The best shape of cluster for the Kondo lattice model on the kagome lattice at n = 1

Spin-½ electrons move on an infinite two-dimensional lattice with sites A, B and C in each cell. Each site i also has a localized spin ½, labelled i′. Each cell's bonds, with the far end's cell offset in brackets, are A–B, A–C, B–C, B–A(1,0), C–A(0,1), B–C(1,−1). Each site has four bonds.

  H = −Σ_bonds t T_ij + Σ_sites J_K S_i·S_i′,

with T_ij = Σ_σ (c†_iσ c_jσ + h.c.), n_i = n_i↑ + n_i↓ and S_i the spin at i. Here t = 1 and J_K = −8. There is n = 1 electron per site, and e is the ground-state energy per site.

Which of these clusters of five sites gives the highest lower bound on e? Sites are named by position, so B10 is site B of cell (1,0).
  (a) B00 C00 A01 B01 A10
  (b) A00 B00 C00 A01 B01
  (c) A00 B00 C00 A01 A10
  (d) A01 B01 C01 C10 A11

Bounds are rounded outwards (lower ones down, upper ones up), and a tiny safety margin can shift even round values. Gaps come from the printed numbers.

Averaging a ground state over the lattice's symmetries keeps its energy and gives equivalent terms equal means. All sites are equivalent. So if a cluster operator h has the same total coefficient, for each type of term, as one cell of H − μ Σ n_i, then 3e − 3μ = ⟨h⟩, which is at least the lowest level λ of h over all sectors of particle number and Sᶻ. Each bound has its own best μ, and a cluster's means refer to a mixture of the lowest states of h with the right density. A cell has six bonds, so with the sites numbered as listed, equal weights are:
cluster | bonds | shape | weight of a bond | of a site
(a) | 12 15 23 34 | path | 3/2 | 3/5
(b) | 12 13 23 34 45 | triangle, two dangling sites | 6/5 | 3/5
(c) | 12 13 23 25 34 | triangle, two dangling sites | 6/5 | 3/5
(d) | 12 13 23 24 25 45 | two triangles | 1 | 3/5

Upper bounds come from trial states. Uncorrelated sites, filled at random so as to minimize just the on-site terms, have energy −2. A Fermi sea among frozen local spins (hardly any net spin) gives e ≤ −2.6251. Separate strips holding 5/6 of the bonds, in matrix-product states of bond dimension 120, give e ≤ −2.6015. A gap is the distance from a lower bound to −2.6251, relative to the energy −2 + 2.6251 = 0.6251 gained over the uncorrelated sites.

Each bound is at its best μ. N lists the particle numbers in one optimal mixture, with uncertified probabilities.
cluster | equal weights | optimized weights | gap | N | seconds
(a) | −3.7063 | −3.5527 | 148% | 5 | 2
(b) | −3.3139 | −3.0849 | 74% | 5 | 5
(c) | −3.3316 | −3.0525 | 68% | 5 | 3
(d) | −3.0485 | −2.9718 | 55% | 5 | 2

Cluster (d) is best either way. Here a cluster with more bonds always gives the better optimized bound. Reweighting helps (c) most, by 0.2791.

The weights of (a), at μ = 0, round to
  h = −4.28(T_12 + T_23)/2 − 1.72(T_15 + T_34)/2 − 13.62(S_1·S_1′ + S_3·S_3′)/2 − 9.94 S_2·S_2′ − 0.44(S_4·S_4′ + S_5·S_5′)/2.
With 0, 1, 2, … electrons the lowest levels are about 0.00, −5.21, −8.31, −9.99, −10.53, −10.658, −10.53, −9.99, −8.31, −5.21, 0.00. The proved minimum gives e ≥ −10.6581/3 = −3.5527.

The weights of (c), at μ = 0.87, round to
  h = −3.26(T_12 + T_13)/2 − 1.86 T_23 − 0.88(T_25 + T_34)/2 − 5.27 S_1·S_1′ − 18.24(S_2·S_2′ + S_3·S_3′)/2 − 0.49(S_4·S_4′ + S_5·S_5′)/2 − 0.88 n_1 − 1.78(n_2 + n_3)/2 + 0.05(n_4 + n_5)/2.
The levels are about 0.00, −6.34, −10.65, −11.55, −11.67, −11.768, −11.742, −11.48, −10.90, −8.53, −5.22. The proved minimum gives e ≥ [−11.7680 + 0.87 × 3]/3 ≥ −3.0527. A separate certificate, not shown, has less rounded coefficients, and its own minimum over all particle numbers gives −3.0525.

For (d), at μ = 0.62, h is the sum over rows of the coefficient times the average of the operators.
operators | equal share | mean at equal shares (uncertified) | optimized coefficient, rounded
T_ij, total −6:
  T_12, T_23, T_24, T_25 | 2/3 | 0.83 | −5.02
  T_13, T_45 | 1/3 | 0.85 | −0.98
S_i·S_i′, total −24:
  S_1·S_1′, S_3·S_3′, S_4·S_4′, S_5·S_5′ | 4/5 | 0.18 | −9.11
  S_2·S_2′ | 1/5 | 0.14 | −14.89
n_i, total −1.86:
  n_1, n_3, n_4, n_5 | 4/5 | 1.03 | −1.15
  n_2 | 1/5 | 0.86 | −0.71
The levels are about 0.00, −5.84, −8.50, −9.81, −10.61, −10.775, −10.744, −10.06, −9.33, −8.10, −3.72. The proved minimum gives e ≥ [−10.7754 + 0.62 × 3]/3 = −2.9718. Equal weights let ⟨n_1⟩ exceed ⟨n_2⟩ by 0.17, and the optimum brings both to about 1.00.

The gap 0.3467 of (d) splits among the terms of H by the difference of their uncertified means:
term | coefficient per site | mean in the bound | in the best trial state | part of the gap
T_ij | −2 | 0.8041 | 0.5408 | 0.527
S_i·S_i′ | −8 | 0.1704 | 0.1929 | −0.180

Two shapes can share H, each adding its own λ. Pairing (d) with (c) gains nothing at this precision. No other pair was tried.

Result: −2.9718 ≤ e ≤ −2.6251, a gap of 55%. The lower bound comes from cluster (d), as worked above.

With J_K set to zero, the optimized bounds become (a) −2.6667, (b) −2.0001, (c) −2.0001 and (d) −2.0001, so now (b), (c) and (d) tie for best.